Delsarte–Yudin bounds for 66 axes on ℝP¹⁰ with the logarithmic repulsion −ln r

N = 66 undirected axes in ℝ¹¹ act as classical particles. Two at an angle θ have the distance r = sin θ. The energy E sums −ln r over all 2145 pairs, and E₀ is its minimum.

Bounds are rounded outwards (lower ones down, upper ones up). Gaps come from the printed bounds.

With t = cos²θ, a pair has f(t) = −½ ln(1 − t). The zonal polynomials of ℝP¹⁰ are P₁ = (11t − 1)/10, P₂ = (65t² − 26t + 1)/40, P₃ = (323t³ − 255t² + 45t − 1)/112, P₄ = (7429t⁴ − 9044t³ + 3230t² − 340t + 5)/1280, … By the addition theorem, each structure factor S_k = 1 + (1/33) Σ_pairs P_k(t) is a sum of squares. For h = Σ c_k P_k,
E = 2178 c₀ − 33 h(1) + Σ_pairs (f − h) + 33 Σ_(k≥1) c_k S_k,
so E₀ ≥ 2178 c₀ − 33 h(1) if h ≤ f and c₁, c₂, … ≥ 0.

Where should h touch f? The uniform moments are ⟨t^j⟩ = 1/11, 3/143, … If S₁ to S_m vanished, a particle's 65 partners would have Σ t^j = 66⟨t^j⟩ − 1 = 5, 5/13, … up to j = m. Rule m, the Gauss or Radau quadrature for these sums, puts w partners at each root t of a polynomial. As f's derivatives are nonnegative, its Hermite interpolant there is an h ≤ f. Each has c_k ≥ 0, and proves E₀ ≥ 33 Σ w f. The last column is the rule's own 1 + Σ w P_(m+1)(t), which no real configuration can make negative. All entries are calculated from the unrounded t and w.
m | polynomial | t (w) | f(t) | lower bound | S_(m+1)
1 | 13t − 1 | 1/13 (65) | 0.04002 | 85.845 | 0
The rule for m = 2 is the same. Rule 1 has S₃ = 1.6, S₄ = 0.70, S₅ = 1.1, S₆ = 0.98, S₇ = 0.98, and nothing negative up to k = 12, so by duality those degrees add nothing.

The tangent at t = 0.08 is, to 7 decimals,
h = 0.0416908 + 0.5434783(t − 0.08)
= −0.0017875 + 0.5434783t
= 0.0476197 + 0.4940711 P₁.
Here f − h = (t − 0.08)² f⁽²⁾(ξ)/2 ≥ 0, h(1) = 0.5416908 and E₀ ≥ 85.83.

The best of 1000 numerical descents has, numerically, 12 kinds of site, with t from 0.016 to 0.170. Its verified energy gives 85.845 ≤ E₀ ≤ 86.546. Random positions average 112.59, so the correlation energy (the amount that the upper bound saves) is 26.04. Relative to the correlation energy, the gap is 2.7% at degree 1.

Of the remaining gap of 0.701, Σ (f − h) supplies over 99.9% (all shares are uncertified, and from unrounded values). Here the trial's pairs are assigned to the relaxed optimum's nearest shell in t:
r | partners, relaxed | partners, trial | share of gap
0.961 | 65.0 | 65 | over 99.9%
The S_k supply under 0.1%. Forbidding P_k at degree 1 adds the last column to the relative gap. A 0 means zero within the solvers' tolerance.
k | c_k | relaxed S_k | trial S_k | share of gap | loss
1 | 0.492 | 0 | 4.3×10⁻⁶ | under 0.1% | 330%

No slack term can exceed the gap, so a ground state has every r ≥ 0.29 (by interval bounds on the last f − h; the trial's least is 0.911) and S₁ ≤ 0.701/(33c₁) ≤ 0.044.